Classical Heisenberg spins on the bcc lattice, with J₁ and J₄

The infinite bcc lattice consists of the integer points (x, y, z) with all three coordinates even or all odd, with metric R² = x² + y² + z². Each site has a classical unit vector S in three dimensions, and H = Σ J Sᵢ·Sⱼ, counting each pair once, with couplings labelled by symmetry class.

class | R² | example | pairs per site
1 | 3 | (0,0,0) to (1,1,1) | 4
4 | 11 | (0,0,0) to (3,1,1) | 12

Bound the ground-state energy per site, E₀, for (J₁, J₄) = (−8, 3), (8, −1), (4, −3) and (10, −9).

Decimal bounds are rounded outwards (lower ones down, upper ones up). The field that saturates the spins is rounded up, and gaps come from the printed bounds.

The Luttinger–Tisza method relaxes |S| = 1 on every site to ⟨|S|²⟩ = 1 on average. The energy is then a quadratic form in Fourier modes, so E₀ ≥ min λ(k), where λ is Λ = ½ Σ J e^(ik·r), summed over the separations r. Here k·r = ux + vy + wz.
Λ = 4J₁ cos u cos v cos w + 4J₄(cos 3u cos v cos w + cos u cos 3v cos w + cos u cos v cos 3w)

Symmetric points of the zone give:
k₁ = (0°, 0°, 0°): 4J₁ + 12J₄
k₂ = (180°, 0°, 0°): −4J₁ − 12J₄
k₃ = (90°, 90°, 0°): 0
k₄ = (90°, 90°, 90°): 0

For (−8, 3), in terms of each class's mean C = ⟨Sᵢ·Sⱼ⟩, the energy per site is E = −32C₁ + 36C₄ ≥ −68. A squared sum of the spins a, b, c, … of a cluster is never negative, and averaging it over the cluster's symmetry images constrains these means. Brackets give the classes of its pairs. Elaborate squares can do better than simple ones, but are listed only where they match the best bound from λ.
On the tetrahedron a (0,0,0), b (0,2,0), c (1,1,1), d (3,1,1) [ac, bc in class 1; ab, cd in a further class 2, with R² = 4; ad, bd in 4], ⟨|a + b − c + d|²⟩ = 4 − 4C₁ + 4C₄, so L₁ = 1 − C₁ + C₄ ≥ 0. So E + 36 = 32L₁ + 4(1 + C₄) ≥ 0.
In floating point, λ = 4, −4, 0, 0 at the symmetric points. A numerical search suggests the line k = (q, q, q). Along it, with t = cos q, λ = 144t⁵ − 140t³, which is least at t = 0.7638. The least found is −24.9496, at k = (40.2°, 40.2°, 40.2°). A grid of N steps along each reciprocal period misses at most B(2π/N)²/8, where B sums bounds on Λ's second derivatives in those phases. With B = 246, the grids N = 8, 64, 8192 (refined only where needed, in interval arithmetic) have the least λ = −24.0416, −24.9216, −24.94958, and so prove E₀ ≥ −43.1, −25.22, −24.9496, in 0.3 s.
Coplanar spins at azimuth k·r on the site at r, with k = (40.2°, 40.2°, 40.2°), all at polar angle 90° (as whenever none is given), have C = (0.445587, −0.296967) and E ≤ −24.9495. So −24.9496 ≤ E₀ ≤ −24.9495. Relative to the size of the upper bound, the gaps were 173% (bonds), 44% (squares) and 0.00040% (Luttinger–Tisza, all from the grid and rounding). The lower bound used only ⟨|S|²⟩ = 1, so it holds for every mode. The uniform mode has eigenvalue 4, so at magnetization M, E ≥ −24.9496 + 28.9496M², and a field h ≥ 57.90, which adds −hM, saturates the spins.

For (8, −1), E = 32C₁ − 12C₄ ≥ −44.
On the sites of L₁, ⟨|a + b + c − d|²⟩ = 4 + 4C₁ − 4C₄, so L₂ = 1 + C₁ − C₄ ≥ 0. So E + 32 = 12L₂ + 20(1 + C₁) ≥ 0.
Here λ = 20, −20, 0, 0 at the symmetric points. A numerical search suggests the line k = (180° − q, q, q). Along it, with t = cos q, λ = 48t⁵ − 68t³, which is least at t = 0.9220. The least found is −21.3156, at k = (157.2°, 22.8°, 22.8°). With B = 114, the grids N = 8, 64, 8192 have the least λ = −21.0711, −21.3149, −21.31559, and so prove E₀ ≥ −29.9, −21.46, −21.3156, in 0.5 s.
Coplanar spins with k = (157.2°, 22.8°, 22.8°) have C = (−0.7834285, −0.3128439) and E ≤ −21.3155. So −21.3156 ≤ E₀ ≤ −21.3155. The gaps were 106% (bonds), 50% (squares) and 0.00047% (Luttinger–Tisza, all from the grid and rounding).

For (4, −3), E = 16C₁ − 36C₄ ≥ −52. Better, E + 36 = 16L₂ + 20(1 − C₄) ≥ 0.
Here λ = −20, 20, 0, 0 at the symmetric points. The least found is −20, at k₁. With B = 222, the grids N = 8, 64, 8192 each have the least λ = −20, and so prove E₀ ≥ −37.2, −20.27, −20.0001.
Collinear spins with k = (0°, 0°, 0°) have C = (1, 1) and E = −20. So −20.0001 ≤ E₀ ≤ −20. The gaps were 160% (bonds), 80% (squares) and 0.00050% (Luttinger–Tisza, all from the grid and rounding).

For (10, −9), E = 40C₁ − 108C₄ ≥ −148. Better, E + 108 = 40L₂ + 68(1 − C₄) ≥ 0.
Here λ = −68, 68, 0, 0 at the symmetric points. The least found is −68, at k₁. With B = 654, the grids N = 8, 64, 8192 each have the least λ = −68, and so prove E₀ ≥ −118.5, −68.79, −68.0001.
Collinear spins with k = (0°, 0°, 0°) have C = (1, 1) and E = −68. So −68.0001 ≤ E₀ ≤ −68. The gaps were 118% (bonds), 59% (squares) and 0.00015% (Luttinger–Tisza, all from the grid and rounding).